Relaxation rate of a facilitated spin chain with a softened constraint

In equilibrium the sites of an infinite chain independently hold 0 or 1, with probabilities 1/4 and 3/4. Site i is redrawn at rate 1 if at least one of the sets {i − 1, i + 1, i + 3} and {i + 1, i + 2, i + 3} holds only 1's, and at rate 1/10 otherwise. Bound the generator's gap Δ.

All bounds are rounded outwards (lower ones down, upper ones up). The percentage width comes from the printed bounds, as does the percentage after “at least”, which is rounded down.

Minus the generator is H = Σhᵢ, where hᵢ = g(1 − average over site i), and the rate g depends on the context, which is written with a dot for that site. Comparison with independent sites gives Δ ≥ 1/10.

On 2 free sites (in parentheses) between fixed ones, the nonzero blocks of H are
0(00,01,10,11)000 (and 7 more with this spectrum): [[6,−3,−3,0], [−1,4,0,−3], [−1,0,4,−3], [0,−1,−1,2]]/40, eigenvalues 0, 1/10 (×2), 1/5
0(00,01,10,11)101 (and 5 more with this spectrum): [[6,−3,−3,0], [−1,4,0,−3], [−1,0,31,−30], [0,−1,−10,11]]/40, characteristic polynomial x(10x − 1)(400x² − 480x + 71), eigenvalues 0, 1/10, (12 − √73)/20, (12 + √73)/20
0(00,01,10,11)111 (and 1 more with this spectrum): [[33,−30,−3,0], [−10,40,0,−30], [−1,0,31,−30], [0,−10,−10,20]]/40, characteristic polynomial x(x − 1)(40x² − 84x + 35), eigenvalues 0, (21 − √91)/20, 1, (21 + √91)/20

On 3 free sites, the slowest blocks of H are
0(000,001,010,011,100,101,110,111)000 (and 3 more with this spectrum): [[9,−3,−3,0,−3,0,0,0], [−1,7,0,−3,0,−3,0,0], [−1,0,7,−3,0,0,−3,0], [0,−1,−1,5,0,0,0,−3], [−1,0,0,0,7,−3,−3,0], [0,−1,0,0,−1,5,0,−3], [0,0,−1,0,−1,0,5,−3], [0,0,0,−1,0,−1,−1,3]]/40, eigenvalues 0, 1/10 (×3), 1/5 (×3), 3/10
0(000,001,010,011,100,101,110,111)010 (and 4 more with this spectrum): [[9,−3,−3,0,−3,0,0,0], [−1,7,0,−3,0,−3,0,0], [−1,0,7,−3,0,0,−3,0], [0,−1,−1,5,0,0,0,−3], [−1,0,0,0,7,−3,−3,0], [0,−1,0,0,−1,32,0,−30], [0,0,−1,0,−1,0,5,−3], [0,0,0,−1,0,−10,−1,12]]/40, characteristic polynomial x(10x − 1)²(5x − 1)²(8000x³ − 12000x² + 4120x − 381), eigenvalues 0, 1/10 (×2), 0.156, 1/5 (×2), 0.290, …

Upper bounds. A test function Σₓe^(ikx)uₓ gives Δ ≤ f/S, its Dirichlet form over its variance, per site. Below, [w] is 1 where the string w occurs and 0 elsewhere. For u = [00] at k = 0, f sums probability × rate × |change|² over one direction of each move that contributes: 0(1→0)0 3/64 × 1/40 × 4; 0(1→0)10 9/256 × 1/40 × 1; 0(1→0)110 27/1024 × 1/40 × 1; 0(1→0)111 81/1024 × 1/4 × 1; 1(1→0)0 9/64 × 1/40 × 1. S is the Fourier sum of the covariances at all distances, and both come from unrounded values. The best few distinct bounds from each length of string, with k the best multiple of π/2 or π/3 for each u:
u | mean | covariance at distance 0, 1, … | k | S | f | Δ ≤
[0] | 1/4 | 3/16 | 0 | 3/16 | 0.1077 | 0.575
[00] | 1/16 | 15/256, 3/256 | 0 | 21/256 | 0.0295 | 0.360
[10] | 3/16 | 39/256, −9/256 | π | 57/256 | 993/10240 | 331/760
[000] | 1/64 | 63/4096, 15/4096, 3/4096 | 0 | 99/4096 | 1521/163840 | 169/440
[100] | 3/64 | 183/4096, −9/4096, −9/4096 | π/2 | 201/4096 | 0.0220 | 0.449
[0000] | 1/256 | 255/65536, 63/65536, 15/65536, 3/65536 | 0 | 417/65536 | 0.00281 | 0.442
[11100] | 27/1024 | 0.0257, −0.000695, −0.000695, −0.000695, … | π/3 | 0.027758 | 0.013016 | 0.469
[111000] | 27/4096 | 0.00655, −0.0000435, −0.0000435, −0.0000435, … | π/3 | 0.00664 | 0.00373 | 0.562
Optimizing u on 2, 3, 7, 9 sites (2, 4, 64, 256 parameters, 0.5 s) gives Δ ≤ 0.351, 0.322, 0.262, 0.258 at k = 0.

Lower bounds. Let εₘ be the least nonzero level of m consecutive terms with the worst fixed boundary. Terms more than 3 apart commute, so their products are ≥ 0, and ‖h‖ ≤ 1. Squaring the block and adding its translates, as Knabe did, then gives Δ ≥ (mεₘ − 3²)/(m − 3), which no length below makes positive. More flexibly, a semidefinite program makes Σᵢⱼhᵢhⱼ/(m − |i − j|) − γΣhᵢ/m + Y⊗1 − 1⊗Y ≥ 0 on the block, where Y acts on the excited states of m − 1 terms, within each class of strings that they connect. Over all translates Y cancels and only distant products are missing, so H² ≥ γH and Δ ≥ γ.
m | largest matrix | εₘ ≥ | that boundary | unknowns in Y | γ | seconds
4 | 16 | 1/10 | 0…000 | 448 | 0.115 | 0.2
5 | 32 | 1/10 | 0…000 | 1920 | 0.195 | 2
6 | 64 | 1/10 | 0…000 | 7936 | 0.204 | 68
7 | 128 | 0.099999 | 0…000 | – | not run | 0.1
8 | 256 | 0.099999 | 0…000 | – | not run | 0.6

What mattered at m = 5. Each version of that inequality is limited by a worst block state (uncertified), whose products at distance 0, 1, … add up to about the best γ, in units of its energy. With Y = 0 it has 65, 10, 8, 14, 3% of its energy on successive terms, whereas Y forces equal shares.
version | % of its energy in the leading contexts | products by distance | γ
Y = 0 | 0·111: 43, 1·111: 26, 0·110: 8, 0·011: 5, the rest: 18 | 0.749, −0.125, −0.190, −0.463, 0.021 | none
no products beyond distance 3 | 1·111: 26, 0·111: 17, 1·110: 11, 1·011: 8, the rest: 38 | 0.534, −0.164, 0.004, −0.240 | 0.134
full | 1·111: 15, 1·110: 14, 0·111: 14, 1·010: 9, the rest: 48 | 0.403, −0.092, −0.012, −0.127, 0.023 | 0.195

So 0.204 ≤ Δ ≤ 0.258, a width of 21% of the upper bound. The level ε₈ ≤ 0.100001, with ≈0, ≈0, ≈0, ≈0, ≈0, 28.6, 28.6, 42.8% of its energy on successive terms (averaged over its degenerate states), lies at least 50% below Δ: the ends put it inside the bulk gap.